The ground-state spin of Fe₁₂Cr₂ as a 14-site fragment of the triangular lattice

Sites 1, 14 are Cr³⁺ (s = 3/2); sites 2…13 are Fe³⁺ (s = 5/2). H = Σ J Sᵢ·Sⱼ over 23 bonds (model values, cm⁻¹):
J = 40 on 4–5, 4–6, 5–6, 5–8, 6–8, 7–9, 7–10, 9–10, 9–11, 10–11
J = 20 on 2–3, 2–4, 3–4, 6–7, 6–9, 8–9, 11–12, 11–13, 12–13
J = 10 on 1–2, 1–3, 12–14, 13–14
Without diagonalizing, which total spin from 0 to 33 has the least energy E(S)? M is the total Sᶻ.

Bounds are rounded outwards (lower ones down, upper ones up). Differences and the percentage come from the printed bounds.

Lieb–Mattis fails on the loop 1–2–3–1, with its 3 antiferromagnetic bonds. A best collinear state turns 2, 3, 5, 6, 9, 10, 12, 13 down and frustrates 2–3, 5–6, 6–9, 9–10, 12–13, for an energy −3775 + 2×875 = −2025 and |M| = 7. A matrix-product state certifies E(2) ≤ −2472.8. Any sector with a lower bound above that is out.

Split H − 124M into solvable pieces, whose minima add up to a lower bound. S(A) sums the spins on the sites A, and a ⊗ b → c gives the sizes of two spins and of their sum. M′ is a piece's own M:
  10 S₁·S₂ − 40M′ is least at 3/2 ⊗ 5/2 → 3: 10×(−0.25) − 40×3 = −122.5; likewise S₁·S₃, S₁₂·S₁₄ and S₁₃·S₁₄
  20 S₅·S₈ − 44M′ is least at 5/2 ⊗ 5/2 → 2: 20×(−5.75) − 44×2 = −203; likewise S₇·S₁₀
  12 S₄·S(5,6) is least at 5/2 ⊗ 5 → 5/2: 12×(−15) = −180; likewise S₁₁·S(9,10)
  10 S(2,3,4)² − 84M′ is least at spin 7/2: 10×15.75 − 84×(7/2) = −136.5; likewise S(11,12,13)²
  12 S(4,5,6)² − 32M′ is least at spin 1/2: 12×0.75 − 32×(1/2) = −7; likewise S(9,10,11)²
  8 S(5,6,8)² − 40M′ is least at spin 3/2: 8×3.75 − 40×(3/2) = −30; likewise S(7,9,10)²
  5 S(6,7,9)² − 12M′ is least at spin 1/2: 5×0.75 − 12×(1/2) = −2.25; likewise S(6,8,9)²
  4 S(4,8)·S(5,6) − 8M′ is least at 5 ⊗ 5 → 1: 4×(−29) − 8×1 = −124; likewise S(7,11)·S(9,10)
  10 S(6,9)·S(7,8) − 20M′ is least at 5 ⊗ 5 → 1: 10×(−29) − 20×1 = −310
Bonds in several pieces get their full J: 24 + 12 + 4 = 40 on 4–5, 4–6; 24 + 16 = 40 on 5–6; 20 + 16 + 4 = 40 on 5–8; 2×10 = 20 on 6–7, 6–9; 16 + 2×10 + 4 = 40 on 6–8 (and bonds equivalent by symmetry). The pieces' fields total 2×40 = 80 on 1, 14; 84 + 40 = 124 on 2, 3, 12, 13; 84 + 32 + 8 = 124 on 4, 11; 44 + 40 + 32 + 8 = 124 on 5, 10; 40 + 32 + 20 + 2×12 + 8 = 124 on 6, 9; 44 + 40 + 20 + 12 + 8 = 124 on 7, 8. The field missing on single spins costs at most 2×44×(3/2) = 132. Subtract the squares' s(s+1) terms, 1837.5. The sum is −4×122.5 − 2×203 − 2×180 − 2×136.5 − 2×7 − 2×30 − 2×2.25 − 2×124 − 310 − 132 − 1837.5 = −4135, so at M = S, E(S) ≥ −4135 + 124S. That reaches −2472.8 at S ≈ 13.40, and excludes S ≥ 14.

A moment bound minimizes ⟨H⟩ requiring only ⟨O†O⟩ ≥ 0 for spin polynomials O of a given degree (at degree 3, scalars and vectors on connected sites), and that S² acts as S(S+1) in the moments used. Optimality adds two facts about a sector's lowest state: ⟨[H, Sᵢ·Sⱼ×Sₖ]⟩ = 0, and ⟨[O, [H, O]]⟩ ≥ 0 for O = Σ c Sᵢ·Sⱼ. Certified bounds on E(S) (costs are for S = 2), with a dash where one wasn't run:
S | multiplets | degree 1 (37 moments, <0.1 s) ≥ | degree 2 (1303, 2 s) ≥ | + optimality (1303, 4 s) ≥ | + degree 3 (4192, 29 s) ≥ | trial ≤
0 | 2.8×10⁷ | −2935.8 | −2491.1 | −2487.8 | −2474.5 | −2467.7
1 | 8.3×10⁷ | −2954.9 | −2494.8 | −2491.6 | −2478.7 | −2469.8
2 | 1.3×10⁸ | −2959.7 | −2491.0 | −2487.9 | −2475.6 | −2472.8
3 | 1.7×10⁸ | −2956.9 | −2479.7 | −2476.7 | −2465.0 | −2456.7
4 | 2.0×10⁸ | −2946.7 | −2461.4 | – | – | –
5 | 2.1×10⁸ | −2929.2 | −2437.2 | – | – | –
6 | 2.2×10⁸ | −2904.3 | −2407.6 | – | – | –
7 | 2.1×10⁸ | −2872.3 | −2372.6 | – | – | –
8 | 2.0×10⁸ | −2835.1 | −2332.3 | – | – | –
9 | 1.7×10⁸ | −2793.0 | −2286.7 | – | – | –
10 | 1.5×10⁸ | −2745.6 | −2235.5 | – | – | –
11 | 1.2×10⁸ | −2692.6 | −2178.1 | – | – | –
12 | 9.8×10⁷ | −2634.0 | −2113.8 | – | – | –
13 | 7.5×10⁷ | −2569.2 | −2039.5 | – | – | –
The spins not listed are already excluded.

Degree 1 removes none; degree 2 removes S = 4 to 13; optimality removes none; degree 3 removes S = 3. E(2) is enclosed to 2.8 cm⁻¹ (0.11% of 2472.8). The bounds don't decide among S = 0, 1 and 2. The trial energy for S = 1 is 3 cm⁻¹ above that for 2, and E(1) is enclosed to 8.9. The collinear 7 is ruled out.

Uncertified mean ⟨Sᶻᵢ⟩ at M = S = 2 in the last relaxation (trial state in brackets): −0.93 (−0.94) on {1,14}, 1.06 (1.07) on {2,3,12,13}, −1.49 (−1.51) on {4,11}, 1.46 (1.46) on {5,10}, 1.32 (1.33) on {6,9}, −1.47 (−1.49) on {7,8}. Over all sites they add up to M, apart from rounding.